7 repelling beads joined by 11 springs

Classical beads a to g move in three dimensions. Each of the springs ab, ad, af, bc, be, cd, cf, cg, de, ef, eg has the energy r²/2, and each of the 21 pairs of beads adds −ln r, r being their distance. Springs can cross. Enclose the lowest energy E₀.

Bounds are rounded outwards (lower ones down, upper ones up), the best c down, and energies in other dimensions up. Unless stated otherwise, gaps come from the printed bounds, and shares of the gap are rounded so that they add up.

For any w > 0, −ln r ≥ m(w) − wr²/2 with m = (1 + ln w)/2, and equality at w = 1/r². Giving each pair a weight w leaves Σ m(w) plus a quadratic form in the positions, with the matrix Ω = L − L(w), where L is the springs' graph Laplacian and L(w) that of the weights. So Ω ⪰ 0 proves E₀ ≥ Σ m(w).

Equal weights. The degrees are 3, 3, 4, 3, 4, 3, 2, and det(λ − L) = λ(λ − 3)²(λ − 4)(λ³ − 12λ² + 42λ − 42). Its lowest nonzero root, 1.7382, must cover the eigenvalue 7w of L(w), so w = 0.2483 (rounded down) and E₀ ≥ −4.13.

Paths. There are 11, 9, 1 pairs at graph distances D = 1, 2, 3. Try w = c/D². By Cauchy–Schwarz a pair's r² is at most D times the sum of r² along a shortest path, so it loads each spring there by c/D, shared equally among such paths. The loads, divided by c, are
cg eg: 1 + (7/4)/2 + (1/2)/3 = 2.0417
bc be cd cf de ef: 1 + (7/4)/2 + (1/6)/3 = 1.9306
ab ad af: 1 + (4/3)/2 + (1/3)/3 = 1.7778
Loads up to 1 keep Ω ⪰ 0, so c ≈ 0.4898. The unrounded c gives m ≈ 0.1431, −0.5500, −0.9555 and E₀ ≥ −4.34. Testing Ω directly allows c = 0.613, for −1.98.

Free weights. E is convex in the Gram matrix of the beads, so its minimum in 6 dimensions is easy to find, and its unrounded distances give the best w, here rounded down.
pairs | D | r | w | m | r in 3D
ab ad af | 1 | 1.339 | 0.557 | 0.2074 | 1.27–1.36
bc be cd cf de ef | 1 | 1.373 | 0.53 | 0.1826 | 1.10–1.66
cg eg | 1 | 1.469 | 0.463 | 0.1150 | 1.44–1.46
ac ae | 2 | 1.933 | 0.267 | −0.1603 | 1.95–2.01
bd bf df | 2 | 1.575 | 0.403 | 0.0456 | 1.49–1.66
bg dg fg | 2 | 2.413 | 0.171 | −0.3830 | 2.44–2.54
ce | 2 | 1.092 | 0.838 | 0.4116 | 0.96
ag | 3 | 3.218 | 0.0965 | −0.6691 | 3.29
Ω has the diagonal 0.699, 0.406, 0.842, 0.406, 0.842, 0.406, 0.465, and exact elimination finds only the positive pivots 0.699, 0.125, 0.02, 0.003, 0.006, 0.002. So E₀ ≥ 0.35. Weights of 14 digits (<0.01 s) give 0.37, and with the best of 150 descents in 3D,
0.37 ≤ E₀ ≤ 0.55.

Relative to the spring energy, which the virial theorem fixes at 10.5, the gap is 45% with equal weights, 47% with paths, 24% with the best c and 1.7% with free weights. The relaxed optimum spans 4 dimensions (numerically), with Σx² = 6.20, 1.24, 1.24, 0.596 along its principal axes. The trial has Σx² = 6.60, 1.48, 1.38. Of the gap, from unrounded values, 3.8% is the quadratic form Ω, and the tangents lose 96.2%, led by the rows of bc (77.0%), ce (8.6%) and bd (5.2%). The best energies found in 1D (4.04) and in 2D (1.18) obey the same bound.